A parabolic quantum dot with Dresselhaus coupling in a magnetic field

An electron in the continuum plane has H = ½π² + ½r² + (1/3)(σ_xπ_x − σ_yπ_y), with π = p + 0.75(−y, x) for a field B = 1.5, Pauli matrices σ and ħ = m = e = 1. Enclose E, the second level with J = L_z − σ_z/2 = 3/2.

Bounds, including intermediate ones, are rounded outwards (lower ones down, upper ones up). Relative gaps and percentages come from the printed numbers.

The Fock–Darwin frequencies are Ω = √(1 + 0.5625) = 1.25 and Ω ± B/2 = 2 and 0.5. With n₊ and n₋ circular quanta, L_z = n₊ − n₋ and the energy is 1.25 + 2n₊ + ½n₋. The coupling raises n₊ while turning ↓ to ↑, with the squared element (1/3·2)²(n₊ + 1)/1.25 = (16/45)(n₊ + 1), and raises n₋ while turning ↑ to ↓, with (1/45)(n₋ + 1). The sector is a chain with energies aᵢ and bonds bᵢ from i to i + 1:
i | n₊, n₋, spin | aᵢ | bᵢ²
0 | 1, 0, ↓ | 3.25 | 32/45
1 | 2, 0, ↑ | 5.25 | 1/45
2 | 2, 1, ↓ | 5.75 | 16/15
3 | 3, 1, ↑ | 7.75 | 2/45
4 | 3, 2, ↓ | 8.25 | 64/45
5 | 4, 2, ↑ | 10.25 | 1/15
6 | 4, 3, ↓ | 10.75 | 16/9
7 | 5, 3, ↑ | 12.75 | 4/45

Cutting the chain gives upper bounds. For lower bounds, Cauchy–Schwarz trades each bond b of the tail for shifts −w and −b²/w of its two sites. If the tail then stays above ε, there are at most as many levels below ε as negative pivots dᵢ = aᵢ − ε − bᵢ²/dᵢ₊₁.

Keep 3 sites, with w alternating between 0.44 and 0.018 from b₂ on. Site 3 becomes 7.75 − 0.018 − (16/15)/0.44 ≥ 5.30, and site 4 becomes 8.25 − 0.44 − (2/45)/0.018 ≥ 5.34. Every two sites these rise by 1.7 and 1.3. At ε = 5.24:
  d₂ = 0.51 − 0.44 ≈ 0.0700
  d₁ = 0.01 − (1/45)/0.0700 ≈ −0.3075
  d₀ = −1.99 + (32/45)/0.3075 ≈ 0.32
With one negative pivot, E ≥ 5.24. The plain cut at ε = 5.49 has
  d₂ = 0.26
  d₁ = −0.24 − (1/45)/0.260 ≈ −0.3255
  d₀ = −2.24 + (32/45)/0.3255 ≈ −0.055
With two negative pivots, E ≤ 5.49.

Keep 6 sites, with w alternating between 0.013 and 0.24 from b₅ on. Site 6 becomes 10.75 − 0.24 − (1/15)/0.013 ≥ 5.38179487, and site 7 becomes 12.75 − 0.013 − (16/9)/0.24 ≥ 5.32959259. Every two sites these rise by 0.79 and 1.0. At ε = 5.25578950:
  d₅ = 4.9942105 − 0.013 ≈ 4.98121
  d₄ = 2.9942105 − (64/45)/4.98121 ≈ 2.7086931
  d₃ = 2.4942105 − (2/45)/2.7086931 ≈ 2.477802423
  d₂ = 0.4942105 − (16/15)/2.477802423 ≈ 0.063721508
  d₁ = −0.0057895 − (1/45)/0.063721508 ≈ −0.35452924
  d₀ = −2.0057895 + (32/45)/0.35452924 ≈ 0.00000024
With one negative pivot, E ≥ 5.25578950. The plain cut at ε = 5.25579007 has
  d₅ = 4.99420993
  d₄ = 2.99420993 − (64/45)/4.99420993 ≈ 2.709435713
  d₃ = 2.49420993 − (2/45)/2.709435713 ≈ 2.47780635038
  d₂ = 0.49420993 − (16/15)/2.47780635038 ≈ 0.06372162065
  d₁ = −0.00579007 − (1/45)/0.06372162065 ≈ −0.3545291949
  d₀ = −2.00579007 + (32/45)/0.3545291949 ≈ −0.000000078
With two negative pivots, E ≤ 5.25579007.

In exact arithmetic, with gaps relative to the oscillator energy 1.25:
sites | first w | lower | upper | relative gap | seconds
2 | 0.37 | 5.19 | 5.56 | 0.30 | 0.04
3 | 0.44 | 5.24 | 5.49 | 0.20 | 0.04
4 | 0.017 | 5.2557 | 5.2579 | 0.0018 | 0.04
5 | 0.29 | 5.25578 | 5.25599 | 1.7e-4 | 0.04
6 | 0.013 | 5.25578950 | 5.25579007 | 4.6e-7 | 0.04
8 | 0.012 | 5.25578951936 | 5.25578951941 | 4.0e-11 | 0.05

The eigenstate's weights on sites 0 to 5 are about 0.0232, 0.1314, 0.7195, 0.1250, 7.6e-4 and 4.3e-5 (uncertified). They give ⟨σ_z⟩ ≈ −0.487. Second-order perturbation theory from site 1 gives 5.25 + (32/45)/2 − (1/45)/0.5 ≈ 5.561, which is above the best upper bound by 24% of 1.25.

The lowest level at six values of J:
J | without the coupling | lower | upper
3/2 | 3.25 | 2.94089 | 2.94090
1/2 | 1.25 | 1.08509 | 1.08510
−1/2 | 1.25 | 1.19627 | 1.19628
−3/2 | 1.75 | 1.65312 | 1.65313
−5/2 | 2.25 | 2.11599 | 2.11600
−7/2 | 2.75 | 2.58289 | 2.58290
Of these, J = 1/2 is the lowest. Any other J has n₊ ≥ 2 or n₋ ≥ 4, so its quanta carry at least 2. Completing squares with a share 0.3 of that energy absorbs the coupling, and leaves at least 1.25 + 0.7·2 + min(−(8/45)/0.3, −(2/45)/0.3) ≥ 2.057, so J = 1/2 is the ground state.